Ground state of 18 particles with the Yukawa repulsion exp(−r)/r on a prolate spheroid

18 identical classical particles lie on the spheroid ρ² + (z/1.5)² = 1 (ρ is the distance from the z axis). Each of the 153 pairs adds v = exp(−r)/r, with r the straight-line distance. Enclose the lowest energy E₀ over all configurations.

Bounds are rounded outwards (lower ones down, upper ones up). Gaps come from the printed bounds.

The tangent in r² at r = 2.18 gives v ≥ 0.1343 − 0.017349r² (rounded outwards). All points lie in a ball of squared radius 2.25, so Σ_pairs r² ≤ 729, and E₀ ≥ 7.9. A regular 18-gon at ρ = 1 has the distances 0.347, 0.684, 1, 1.286, 1.532, 1.732, 1.879, 1.97, 2. Unrounded, they give v = 2.035, 0.7376, 0.3679, 0.2151, 0.1410, 0.1021, 0.08124, 0.07083, 0.06767, so E₀ ≤ 68.2.

The best of 600 numerical descents (point group D3d), with its particles grouped by place on the meridian, and with distances and energies from the unrounded positions:
particles | ρ | z | azimuths φ (°) | nearest r | Σv within
3 | 0.508 | 1.292 | 0 120 240 | 0.88 | 1.41528
3 | 0.889 | 0.688 | 60 180 300 | 0.981 | 0.41817
3 | 0.977 | 0.317 | 0 120 240 | 1.007 | 0.32609
3 | 0.977 | −0.317 | 60 180 300 | 1.007 | 0.32609
3 | 0.889 | −0.688 | 0 120 240 | 0.981 | 0.41817
3 | 0.508 | −1.292 | 60 180 300 | 0.88 | 1.41528
Pairs between rows add 21.85556. The total, verified and rounded up, gives E₀ ≤ 26.1747.

Let K(x, x′) = Σ_m K_m(s, s′) cos m(φ − φ′), s being the place on the meridian. If each K_m is a positive semidefinite form in a few functions of s, then Σ_ij K, with i = j included, is a sum of squares. Subtracting it and sharing the one-body terms among the pairs gives E₀ ≥ 153 min [v − 2K(x, x′) + W(x) + W(x′)] with W = −K(x, x)/17. With functions adapted to the trial configuration above, a semidefinite program picks K at sampled positions, and the minimum is then bounded rigorously on small cells that cover all positions. Its dual, the relaxed optimum, is a pair distribution that no configuration need have. The table gives its (uncertified) particle count and mean z in zones cut midway between the rows above. Gaps are relative to 18a|v′(a)| = 13.6, with a = 0.981 the median nearest distance.
functions for m = 0, 1, … | relaxed optimum | lower bound | gap | seconds
5 2 1 | 4.1 at 1.26, 0.85 at 0.99, 4.53 at 0.13, 3.54 at −0.15, 0.86 at −1, 4.12 at −1.26 | 20.51 | 42% | 4.0
6 4 3 1 | 1.91 at 1.45, 4.39 at 0.75, 2.7 at 0.38, 2.49 at −0.37, 4.61 at −0.74, 1.9 at −1.45 | 24.60 | 12% | 4.6
8 6 5 4 2 1 | 2.22 at 1.31, 3.81 at 0.84, 3.12 at 0.16, 2.87 at −0.18, 3.81 at −0.85, 2.17 at −1.32 | 26.030 | 1.1% | 6.1
11 9 8 7 5 4 3 1 | 2.56 at 1.28, 3.26 at 0.81, 3.55 at 0.2, 2.79 at −0.25, 3.27 at −0.8, 2.57 at −1.28 | 26.1085 | 0.49% | 9.3
13 12 12 11 9 8 7 5 4 3 1 | 2.37 at 1.3, 3.52 at 0.81, 3.27 at 0.22, 2.95 at −0.25, 3.42 at −0.8, 2.47 at −1.29 | 26.1239 | 0.37% | 20

Of the best kernel's gap of 0.0508 (with shares from unrounded values), 26% is the trial's Σ_ij K, led by m = 6 (15%), m = 3 (6%) and m = 0 (5%). Passing from sampled positions to whole cells loses 32%, and the rest is pairs above the minimum.

The number n of particles with |z| < 1.5 cos(π/4) ≈ 1.061 is 12 in the trial and 13.56 in the best kernel's relaxed optimum. Adding up the table's zones by their means would give 13.16, but the cut runs through a zone. Once n is fixed, pairs with two, one or no particles there can have separate minima. For n = 12 a new kernel gives 66 × 0.1707272 + 72 × 0.1707691 + 15 × 0.1707924 ≥ 26.1252. One more kernel is made for n = 0 to 11 together and one for n = 13 to 18 together (45 s in all), and each n takes the best bound from any kernel, the earlier ones included:
n | E, at least
0 to 3 | 26.1754
4 | 26.1683
5 | 26.1615
6 | 26.1550
7 | 26.1487
8 | 26.1427
9 | 26.1369
10 | 26.1314
11 | 26.1261
12 | 26.1252
13 | 26.1249
14 | 26.1248
15 | 26.1246
16 | 26.1244
17 | 26.1242
18 | 26.1239
Bounds above 26.1747 rule out all but n = 4 to 18 for a ground state. In all, 26.1239 ≤ E₀ ≤ 26.1747, a gap of 0.37% against the tangent's 134%.